One hole at infinite repulsion on a graph of six sites and seven bonds

Five electrons, at most one to a site, move with the hopping T for each spin, whose one-particle matrix is also called T. For this Hamiltonian H, enclose the lowest eigenvalue E₀, and compare it with the fully polarized states, for
  (a) T = (c₁†c₂ + c₁†c₃ + c₂†c₃ + c₃†c₄ + c₃†c₅ + c₄†c₅ + c₅†c₆ + h.c.)
  (b) T = (c₁†c₂ + 2c₁†c₃ + 2c₂†c₃ + 2c₃†c₄ + c₃†c₅ + c₄†c₅ + c₅†c₆ + h.c.)
  (c) T = (c₁†c₂ + 2c₁†c₃ + 2c₂†c₃ + c₃†c₄ + 2c₃†c₅ + c₄†c₅ + c₅†c₆ + h.c.)
  (d) T = (2c₁†c₂ + 2c₁†c₃ + c₂†c₃ + 3c₃†c₄ + c₃†c₅ + 3c₄†c₅ + 3c₅†c₆ + h.c.)

Bounds are rounded outwards (lower ones down, upper ones up). Percentages come from the rounded numbers as printed.

(a) Split a state by the hole's site. Each hop maps one part unitarily onto another, so by Cauchy–Schwarz the energy is at least that of one particle whose amplitudes are the parts' norms, with every hopping negative (Nagaoka). For a positive vector, the least ratio of image to vector bounds that matrix from below. The negative hoppings map (11, 11, 18, 12, 14, 6) to (−29, −29, −48, −32, −36, −14), so E₀ ≥ −8/3 ≥ −2.6667.

Among polarized electrons the hole moves with −T. Here −T already has only negative hoppings, so a polarized state is a ground state. The amplitudes (5, 5, 8, 5, 6, 2) go to (−13, −13, −21, −14, −15, −6), and ⟨H⟩ = −470/179 ≤ −2.6256.

Hence −2.6667 ≤ E₀ ≤ −2.6256, a gap of 1.6% of the trial energy's depth below the spectrum's mean (at 0). Numerically (uncertified) E₀ ≈ −2.6287, so the lower bound has 92% of the slack.

(b) The negative hoppings map (11, 11, 17, 10, 7, 2) to (−45, −45, −71, −41, −29, −7), so E₀ ≥ −71/17 ≥ −4.1765.

Here −T already has only negative hoppings, so a polarized state is a ground state. The amplitudes (5, 5, 8, 5, 3, 1) go to (−21, −21, −33, −19, −14, −3), and ⟨H⟩ = −614/149 ≤ −4.1208.

Hence −4.1765 ≤ E₀ ≤ −4.1208, a gap of 1.4% of the trial energy's depth below the spectrum's mean (at 0). Numerically E₀ ≈ −4.1294, so the lower bound has 85% of the slack.

(c) The negative hoppings map (10, 10, 16, 7, 10, 3) to (−42, −42, −67, −26, −42, −10), so E₀ ≥ −21/5 = −4.2.

Here −T already has only negative hoppings, so a polarized state is a ground state. The amplitudes (5, 5, 8, 3, 5, 1) go to (−21, −21, −33, −13, −20, −5), and ⟨H⟩ = −618/149 ≤ −4.1476.

Hence −4.2 ≤ E₀ ≤ −4.1476, a gap of 1.3% of the trial energy's depth below the spectrum's mean (at 0). Numerically E₀ ≈ −4.1499, so the lower bound has 96% of the slack.

(d) The negative hoppings map (11, 8, 23, 25, 24, 13) to (−62, −45, −129, −141, −137, −72), so E₀ ≥ −137/24 ≥ −5.7084.

Here −T already has only negative hoppings, so a polarized state is a ground state. The amplitudes (4, 3, 8, 9, 9, 5) go to (−22, −16, −47, −51, −50, −27), and ⟨H⟩ = −1556/276 = −389/69 ≤ −5.6376.

Hence −5.7084 ≤ E₀ ≤ −5.6376, a gap of 1.3% of the trial energy's depth below the spectrum's mean (at 0). Numerically E₀ ≈ −5.6423, so the lower bound has 93% of the slack.